Enclosing the natural occupation numbers of H₂NMg

H₂NMg is planar (yz), with N–Mg in that order along the twofold axis z. It has N–H = 1.02 Å, N–Mg = 1.91 Å and ∠HNMg = 126°. Ĥ is the Coulomb Hamiltonian of 7 electrons (14 more are frozen) in 9 orbitals: 2b₂² 6a₁² 2b₁² 7a₁¹ of Hartree–Fock (ROHF) in cc-pVDZ, and the 5 virtual combinations closest to the ANO-RCC-MB space. Its rounded integrals define a finite-basis problem, not the continuum one. Energies are in mEh, with totals counted from E(ROHF) = −255.218 Eh. The spin-averaged Fock levels are 2b₂ −568 (59% on N), 6a₁ −470 (75% on N), 2b₁ −333 (92% on N), 7a₁ −109 (97% on Mg), 3b₂ 92 (99% on Mg), 3b₁ 124 (92% on Mg), 8a₁ 259 (76% on Mg), 9a₁ 688 (55% on H) and 4b₂ 694 (59% on H). Percentages are uncertified weights of orbitals on sets of like atoms and, below, of vectors in excitations i → a of the ROHF determinant (only the largest are listed).

ψ is the lowest of 1552 ²A₁ states (in C₂v), and n₁ ≥ … ≥ n₉ are the eigenvalues of its spin-summed one-electron density matrix. Given sharp floors L under its energy and β under the next level, bound them from the energies E and occupations of trial states φ: configuration interaction truncated by excitation rank. Bounds are rounded outwards. Widths are taken from the printed bounds; other table entries, intermediate steps and diagnostics use unrounded values.

As an exception, sums of occupations come from their rounded bounds. The margin (±) from Weyl's inequality is rounded up.

The second ²A₁ level (79% 2b₁ → 3b₁), rounded down, is β = 144. A verified Cholesky factorization of Ĥ − β plus a rank-one term proves that only ψ lies below it (this step needs the whole matrix, and is not timed below). A converged Temple bound gives L ≈ −43.589. By Eckart, the angle between φ and ψ has sin²θ ≤ (E − L)/(β − L). Half of any orbital's occupation is a probability, sin²α, and no measurement separates two states by more than their angle, so α moves by at most θ. By min–max this holds for each n_k.

CISDT lies 0.82420 above L, so θ ≤ arcsin √(0.82420/187.589) ≈ 0.06634. Its n₅ = 0.0206 has α = 0.1016, so ψ's lies between 2 sin²(0.1016 − θ) and 2 sin²(0.1016 + θ), in [0.002, 0.056]. Its n₃ = 1.9785 has α = 1.4670, so ψ's lies between 2 sin²(1.4670 − θ) and 2 sin²(1.4670 + θ), in [1.942, 1.998]. Weyl's inequality with the trace distance gives only n₅ = 0.0206 ± 0.133, which does not even prove it positive. The last column divides by the uncertified true n₅ = 0.0223.
φ | dimension | ms to find φ | E − L | θ ≤ | true θ (uncertified) | n₃ of φ | of ψ | n₅ of φ | of ψ | width/n₅
ROHF | 1 | <0.1 | 43.6 | 0.503 | 0.21 | 2 | [1.535, 2] | 0 | [0, 0.465] | 21
CIS | 14 | 0.2 | 43.2 | 0.501 | 0.20 | 1.9993 | [1.508, 2] | 0.0007 | [0, 0.492] | 22
CISD | 114 | 1 | 1.84 | 0.0993 | 0.036 | 1.9803 | [1.921, 2] | 0.0180 | [0, 0.075] | 3.4
CISDT | 462 | 11 | 0.824 | 0.0664 | 0.019 | 1.9785 | [1.942, 1.998] | 0.0206 | [0.002, 0.056] | 2.4
CISDTQ | 1023 | 110 | 0.0373 | 0.0141 | 0.0035 | 1.9769 | [1.970, 1.983] | 0.0221 | [0.016, 0.029] | 0.58
CISDTQ5 | 1420 | 250 | 0.00193 | 0.00321 | 0.00071 | 1.9768 | [1.9753, 1.9782] | 0.0223 | [0.0209, 0.0237] | 0.13
CISDTQ56 | 1540 | 340 | 5.69×10⁻⁵ | 0.000551 | 0.00012 | 1.9768 | [1.97652, 1.97700] | 0.0223 | [0.02205, 0.02252] | 0.021

With CISDTQ56's θ ≤ 0.000551:
occupation | φ's natural orbital | in φ | α | in ψ
n₁ | 100% 2b₂ | 1.97881 | 1.46767 | [1.97858, 1.97904]
n₂ | 100% 6a₁ | 1.97749 | 1.46450 | [1.97725, 1.97772]
n₃ | 100% 2b₁ | 1.97676 | 1.46280 | [1.97652, 1.97700]
n₄ | 100% 7a₁ | 0.99833 | 0.78456 | [0.9972, 0.9995]
n₅ | 100% 3b₁ | 0.02228 | 0.10575 | [0.02205, 0.02252]
n₆ | 100% 4b₂ | 0.01917 | 0.09806 | [0.01895, 0.01939]
n₇ | 69% 9a₁ | 0.01670 | 0.09150 | [0.01649, 0.01690]
n₈ | 68% 8a₁ | 0.00728 | 0.06037 | [0.00714, 0.00742]
n₉ | 100% 3b₂ | 0.00319 | 0.03993 | [0.00310, 0.00328]

The weak occupations, from n₅ on, add up to [0.0677, 0.0696], while 7 less the others gives [0.0667, 0.0705]. Between 0.02 and 1.98, a common rule for choosing active orbitals, lie n₁ to n₅, and provably no others. Lowering L by 0.1 would widen n₅ to [0.013, 0.034], by 1 to [0.002, 0.064] and by 10 to [0, 0.214].

Varying N–Mg, with new orbitals, CISDTQ56 gives:
N–Mg | E − L | β − L | θ ≤ | n₃ of φ | of ψ | n₅ of φ | of ψ
1.70 Å | 5.58×10⁻⁵ | 220 | 0.000504 | 1.9787 (2b₂) | [1.97852, 1.97894] | 0.0194 (4b₂) | [0.01924, 0.01965]
1.91 Å | 5.69×10⁻⁵ | 188 | 0.000551 | 1.9768 (2b₁) | [1.97652, 1.97700] | 0.0223 (3b₁) | [0.02205, 0.02252]
2.20 Å | 5.92×10⁻⁵ | 143 | 0.000643 | 1.9692 (6a₁) | [1.96889, 1.96953] | 0.0287 (3b₁) | [0.02838, 0.02900]
2.60 Å | 6.54×10⁻⁵ | 90 | 0.000853 | 1.9478 (6a₁) | [1.9472, 1.9483] | 0.0463 (3b₁) | [0.0458, 0.0469]
3.10 Å | 8.69×10⁻⁵ | 39 | 0.00150 | 1.8850 (6a₁) | [1.8836, 1.8864] | 0.1036 (3b₁) | [0.1022, 0.1049]

So n₅ rises at each step from 1.70 Å to 3.10 Å.